One- and two-photon Jaynes–Cummings model: fifth level of a sector

A doublet (σz = ±1, σ₊ = σ₋† = |↑⟩⟨↓|) couples to an untruncated oscillator a. In units of a's quantum,
H = a†a + 0.1σz + 0.6(a²σ₊ + a†²σ₋) + 0.2(aσ₊ + a†σ₋).
Enclose the fifth-lowest eigenvalue E among the states that H connects to |1,↓⟩ (one quantum).

Bounds are rounded outwards (lower ones down, upper ones up). Gaps come from the printed numbers.

a²σ₊ annihilates |1,↓⟩, and aσ₊ and a†²σ₋ alternately generate |1,↓⟩, |0,↑⟩, |2,↓⟩, |1,↑⟩, |3,↓⟩, …. In this chain d(n) = ⟨n|H|n⟩ and β(n) = ⟨n−1|H|n⟩², counting sites from 0.
|j+1,↓⟩: d(2j) = (j+1) − 0.1 = j + 0.9, β(2j) = 0.36j(j+1).
|j,↑⟩: d(2j+1) = j + 0.1, β(2j+1) = 0.04(j+1).
Thus d = 0.9, 0.1, 1.9, 1.1, 2.9, 2.1, 3.9, 3.1, … and β = 0, 0.04, 0.72, 0.08, 2.16, 0.12, 4.32, 0.16, ….

For any weight q > 0, a link can lower the energy by at most qψ(n)² + (β/q)ψ(n−1)², by a completed square. So H ≥ diag R, with R(n) = d(n) − q(n) − β(n+1)/q(n+1) and q(0) = 0. For the tail, q(2j) = 0.75(j+1) and q(2j+1) = 0.16(j+1) give, for n ≥ 1,
R(2j) = j + 0.9 − 0.75(j+1) − 0.25 = 0.25j − 0.1,
R(2j+1) = j + 0.1 − 0.16(j+1) − 0.48(j+1) = 0.36j − 0.54.
Beyond site 14, R(n) ≥ R(16) = 1.9 ≥ x = 1.118, so there the pivots of H − x, eliminated inwards by p(n) = d(n) − x − β(n+1)/p(n+1), are at least q(n). From q(15) = 1.28, rounding down:
p(14): 6.782 − 0.32/1.28 → 6.532
p(13): 4.982 − 20.16/6.532 → 1.895
p(12): 5.782 − 0.28/1.895 → 5.634
p(11): 3.982 − 15.12/5.634 → 1.298
p(10): 4.782 − 0.24/1.298 → 4.597
p(9): 2.982 − 10.8/4.597 → 0.632
p(8): 3.782 − 0.2/0.632 → 3.465
p(7): 1.982 − 7.2/3.465 → −0.096
p(6): 2.782 + 0.16/0.096 → 4.448
p(5): 0.982 − 4.32/4.448 → 0.01
p(4): 1.782 − 0.12/0.01 → −10.218
p(3): −0.018 + 2.16/10.218 → 0.193
p(2): 0.782 − 0.08/0.193 → 0.367
p(1): −1.018 − 0.72/0.367 → −2.98
p(0): −0.218 + 0.04/2.98 → −0.205
With four negative pivots, Sylvester's law of inertia allows at most four levels below x, so E ≥ 1.118.

Cutting the chain after site 14 can only raise each level (Ritz). At x = 1.12, rounding up:
p(14): 6.78 → 6.78
p(13): 4.98 − 20.16/6.78 → 2.007
p(12): 5.78 − 0.28/2.007 → 5.641
p(11): 3.98 − 15.12/5.641 → 1.3
p(10): 4.78 − 0.24/1.3 → 4.596
p(9): 2.98 − 10.8/4.596 → 0.631
p(8): 3.78 − 0.2/0.631 → 3.464
p(7): 1.98 − 7.2/3.464 → −0.098
p(6): 2.78 + 0.16/0.098 → 4.413
p(5): 0.98 − 4.32/4.413 → 0.002
p(4): 1.78 − 0.12/0.002 → −58.22
p(3): −0.02 + 2.16/58.22 → 0.018
p(2): 0.78 − 0.08/0.018 → −3.664
p(1): −1.02 + 0.72/3.664 → −0.823
p(0): −0.22 + 0.04/0.823 → −0.171
Five are negative, so E < 1.12.

Likewise, with more digits and enough sites to converge, for levels 1 to 6:
level | uncoupled | lower | upper
1 | 0.1 | −0.2825 | −0.2824
2 | 0.9 | 0.2212 | 0.2213
3 | 1.1 | 0.6811 | 0.6812
4 | 1.9 | 0.9266 | 0.9267
5 | 2.1 | 1.1190 | 1.1191
6 | 2.9 | 1.5442 | 1.5443
Levels 4 and 5 stay at least 0.192 apart.

Levels 4 to 6 have the mean spacing D ≈ 0.309. Each row is a separate certificate, whose pivots keep more digits than the worked ones.
last site kept | lower (pivots) | upper (chain cut there) | gap/D | time
4 | 0.18 (tail) | 3.74 | 12 | 3 ms
6 | 0.54 (tail) | 2.26 | 5.6 | 3 ms
8 | 0.90 (tail) | 1.22 | 1.0 | 4 ms
11 | 1.1169 | 1.1265 | 0.031 | 4 ms
15 | 1.119085 | 1.119100 | 4.9e-5 | 4 ms
18 | 1.119089571 | 1.119089583 | 3.9e-8 | 5 ms
(tail): set by the least R further out.

The uncertified eigenvector's largest weights are 41% on |3,↑⟩, 25% on |5,↓⟩ and 12% on |4,↑⟩, with ⟨a†a⟩ ≈ 3.75 and ⟨σz⟩ ≈ 0.321.